The saturation field of the Hubbard model on the chain

Spin-½ electrons move on an infinite one-dimensional lattice. The bonds are j–(j+1). Each site has two bonds.

  H = −Σ_bonds t T_ij + Σ_sites U d_i,

with T_ij = Σ_σ (c†_iσ c_jσ + h.c.), n_i = n_i↑ + n_i↓ and d_i = n_i↑ n_i↓. Here t = 1 and U = 4. There is n = 1 electron per site. A field adds −ω times the total Sᶻ. What is the least ω = ω_c at which the state with all spins up is a ground state?

Bounds are rounded outwards (lower ones down, upper ones up), and Lanczos's values of Δ up; a tiny safety margin can shift even round values. Percentages come from the printed bounds.

A lower bound on ω_c. The polarized state cannot hop, and is an eigenstate of H with energy 0 per site. If one flipped spin changes H by Δ, a dilute gas of them wins for ω < −Δ. Apply S⁻_i, summed over the cells R with phase exp(ikR) at k = π. Lanczos's recursion from this state has the diagonal elements 0, 4, 4, 4, 4 and squared couplings 8, 4, 4, 4. Two vectors give Δ = 2 − √(4 + 8) ≤ −1.4641, and further ones −1.6272, −1.6519 and −1.6560.
A larger basis has every configuration, up to translation, that H reaches in a few steps from a flip within one site. With 25 of them, the lowest Δ is about 0.000 at k = 0, −0.132 at π/6, −0.472 at π/3, −0.899 at π/2, −1.292 at 2π/3, −1.561 at 5π/6 and −1.657 at π. At k = π the proved bounds are:
steps | configurations | ω_c is at least
1 | 3 | 1.4641
2 | 5 | 1.6272
3 | 7 | 1.6519
4 | 9 | 1.6560
6 | 13 | 1.6568
Going on to 25 configurations adds nothing at this precision.
The flip can also fall apart. A hole at k = π changes H by at most −2.0000, and a distant down electron at k = 0 by at most 2.0000, which together prove nothing.

An upper bound. Spread the terms of one cell of H − ωSᶻ − μ Σ n_i over equivalent places in a cluster operator h. The whole is then a positive sum of symmetric copies of h, so if all spins up is lowest in each, it is an exact ground state. The table has the least ω for which this was proved, with each type of term's total shared equally and with the shares optimized.
row | sites | bonds | equal weights | optimized | excess over 1.6568 | seconds
(a) | 0 1 | 1 | 2.473 | 2.473 | 49% | <0.1
(b) | 0 1 2 | 2 | 2.380 | 2.001 | 21% | 0.1
(c) | 0 1 2 3 | 3 | 2.268 | 1.807 | 9.1% | 0.1
(d) | 0 1 2 3 4 | 4 | 2.175 | 1.723 | 4.0% | 0.3
(e) | 0 1 2 3 4 5 | 5 | 2.102 | 1.688 | 1.9% | 1
(f) | 0 1 2 3 4 5 6 | 6 | 2.045 | 1.672 | 0.92% | 3

Row (a), with sites numbered from 1 as listed, has bonds 12. At ω = 2.48 and μ = 0.768, take
  h = −T_12 + 4(d_1 + d_2)/2 − 0.768(n_1 + n_2)/2 − 2.48(Sᶻ_1 + Sᶻ_2)/2.
All spins up has −2.008. With Sᶻ lower by ½, 1, 3/2, … the lowest levels exceed that by about 0.004, 0.004, 1.24, 2.48. So ω_c ≤ 2.48. The table's 2.473 has a separate certificate, not shown, with less rounded coefficients.

Row (b) has bonds 12 23. At ω = 2.01 and μ = 2.619, take
  h = −(T_12 + T_23)/2 + (d_1 + d_3)/2 + 3 d_2 − 0.913(n_1 + n_3)/2 − 1.706 n_2 − 1.007(Sᶻ_1 + Sᶻ_3)/2 − 1.003 Sᶻ_2.
All spins up has −3.624. The levels exceed that by about 0.01, 0.003, 0.17, 0.44, 1.44, 2.01. So ω_c ≤ 2.01. The table's 2.001 has a separate certificate.

Row (d) has bonds 12 23 34 45. At ω = 1.73 and μ = 2.011, take
  h = −0.278(T_12 + T_45)/2 − 0.722(T_23 + T_34)/2 + 0.032(d_1 + d_5)/2 + 2.2(d_2 + d_4)/2 + 1.768 d_3 − 0.02(n_1 + n_5)/2 − 1.105(n_2 + n_4)/2 − 0.886 n_3 − 0.245(Sᶻ_1 + Sᶻ_5)/2 − 0.864(Sᶻ_2 + Sᶻ_4)/2 − 0.621 Sᶻ_3.
All spins up has −2.876. The levels exceed that by about 0.03, 0.001, 0.04, 0.05, 0.16, 0.23, 0.58, 0.70, 1.55, 1.73. So ω_c ≤ 1.73. The table's 1.723 has a separate certificate.

Row (e) has bonds 12 23 34 45 56. At ω = 1.69 and μ = 2.042, take
  h = −0.169(T_12 + T_56)/2 − 0.5(T_23 + T_45)/2 − 0.331 T_34 − 0.021(d_1 + d_6)/2 + 1.332(d_2 + d_5)/2 + 2.689(d_3 + d_4)/2 − 0.004(n_1 + n_6)/2 − 0.68(n_2 + n_5)/2 − 1.358(n_3 + n_4)/2 − 0.147(Sᶻ_1 + Sᶻ_6)/2 − 0.567(Sᶻ_2 + Sᶻ_5)/2 − 0.976(Sᶻ_3 + Sᶻ_4)/2.
All spins up has −2.887. The levels exceed that by about 0.004, 0.0005, 0.007, 0.02, 0.06, 0.11, 0.26, 0.33, 0.71, 0.81, 1.54, 1.69. So ω_c ≤ 1.69. The table's 1.688 has a separate certificate.

Row (f) is best, and equal weights reach only 2.045. Result: 1.6568 ≤ ω_c ≤ 1.672. So no larger complex can lie more than 0.0152 per flip below the best of the trial states. The upper bound comes from row (f), by a separate certificate that is not shown.